Bounds from concavity in the periodic Anderson model on the chain at n = 5/4

Spin-½ electrons move on an infinite one-dimensional lattice. Each site i also has a second orbital, labelled i′. The bonds are j–(j+1). Each site has two bonds.

  H = −Σ_bonds t T_ij + Σ_sites [U₂ d_i′ + ε′ n_i′ − v T_ii′],

with T_ij = Σ_σ (c†_iσ c_jσ + h.c.), n_i = n_i↑ + n_i↓ and d_i = n_i↑ n_i↓. Here t = 1, U₂ = 8, ε′ = −4 and v = 0.5. There are n = 5/4 electrons per site, and e is the ground-state energy per site. What do energy bounds at other values of v prove about w = ⟨∂H/∂v⟩ per site, in any ground state at v = 0.5?

Bounds on e and w are rounded outwards (lower ones down, upper ones up), and a tiny safety margin can shift even round values. Gaps come from the printed numbers.

Here w = −⟨T_ii′⟩, averaged over equivalent terms. The ground state at v = 0.5 is a trial state at any other v, so e(v) ≤ e(0.5) + (v − 0.5)w. A lower bound at a larger v therefore limits w from below, and one at a smaller v from above.

Lower bounds come from Anderson's argument. In a symmetry-averaged state equivalent terms have equal means, so one cell of H − μ Σ (n_i + n_i′) has the same mean as any cluster operator h with the same total coefficient for each type of term. That mean is at least the lowest level of h over all particle numbers. The coefficients are optimized on the sites 0 1, and then on 0 1 2 3, there with T_ij and S_i·S_j allowed on further pairs (S_i the spin at i), in 12 s a point. Upper bounds are from matrix-product states of bond dimension up to 56. The gap between the two is given relative to the energy that the upper bound gains over uncorrelated sites, filled at random so as to minimize just the on-site terms.

At v = 0.5, with sites numbered from 1 as listed, the coefficients on two sites, at μ = −2.11, round to
  h = −0.5(T_11′ + T_22′)/2 − T_12 + 8(d_1′ + d_2′)/2 − 1.89(n_1′ + n_2′)/2 + 2.11(n_1 + n_2)/2.
With 0, 1, 2, … electrons the lowest levels are about 0.00, −1.00, −1.972, −1.971, −1.82, 0.14, 2.25, 5.33, 8.44. The proved minimum gives e ≥ −1.9720 − 2.11 × 1.25 ≥ −4.610.

At v = 1, the coefficients on two sites, at μ = −2.33, round to
  h = −(T_11′ + T_22′)/2 − T_12 + 8(d_1′ + d_2′)/2 − 1.67(n_1′ + n_2′)/2 + 2.33(n_1 + n_2)/2.
The levels are about 0.00, −1.04, −1.981, −1.982, −1.53, 0.35, 2.68, 5.95, 9.32. The proved minimum gives e ≥ −1.9820 − 2.33 × 1.25 ≥ −4.895.

The table's other lower bounds, including all those on 4 sites, come from separate certificates that are not shown. Unless stated otherwise, what follows uses the better lower bound in each row.
v | lower bound, 2 sites | lower bound, 4 sites | upper bound | uncorrelated sites | gap
0 | −4.501 | −4.501 | – | – | –
0.125 | −4.508 | −4.507 | – | – | –
0.25 | −4.529 | −4.524 | −4.502 | −4.027 | 4.6%
0.375 | −4.563 | −4.552 | – | – | –
0.5 | −4.610 | −4.591 | −4.555 | −4.105 | 8.0%
0.75 | −4.735 | −4.698 | – | – | –
1 | −4.895 | −4.838 | −4.791 | −4.384 | 12%
1.5 | −5.292 | −5.197 | – | – | –
2 | −5.761 | −5.634 | – | – | –

The chords from v = 0.5 are:
  to 0: w ≤ (−4.555 + 4.501)/0.5 ≤ −0.108
  to 0.125: w ≤ (−4.555 + 4.507)/0.375 ≤ −0.128
  to 0.25: w ≤ (−4.555 + 4.524)/0.25 ≤ −0.124
  to 0.375: w ≤ (−4.555 + 4.552)/0.125 ≤ −0.024
  to 0.75: w ≥ (−4.698 + 4.555)/0.25 ≥ −0.572
  to 1: w ≥ (−4.838 + 4.555)/0.5 ≥ −0.566
  to 1.5: w ≥ (−5.197 + 4.555) ≥ −0.642
  to 2: w ≥ (−5.634 + 4.555)/1.5 ≥ −0.720
So −0.566 ≤ w ≤ −0.128, from v = 1 and 0.125. The trial state has −0.295 (uncertified). With two sites the range is −0.680 to −0.125. The short chord to 0.75 is not the best, and over so small a step the gap 0.036 amounts to 0.14 in w.

At v = 0.25 the best chords go to 0.5 and 0: w ≥ (−4.591 + 4.502)/0.25 ≥ −0.356 and w ≤ (−4.502 + 4.501)/0.25 ≤ −0.004, against −0.128 in the trial state.
At v = 1 the best chords go to 1.5 and 0.5: w ≥ (−5.197 + 4.791)/0.5 ≥ −0.812 and w ≤ (−4.791 + 4.591)/0.5 ≤ −0.400, against −0.624 in the trial state.
Thus w falls by at least 0.044 from v = 0.25 to 1. Concavity also fills in the table: e(0.625) is at least the average of −4.591 and −4.698, so at least −4.645, and at most −4.555 + 0.125 × (−0.128) ≤ −4.571.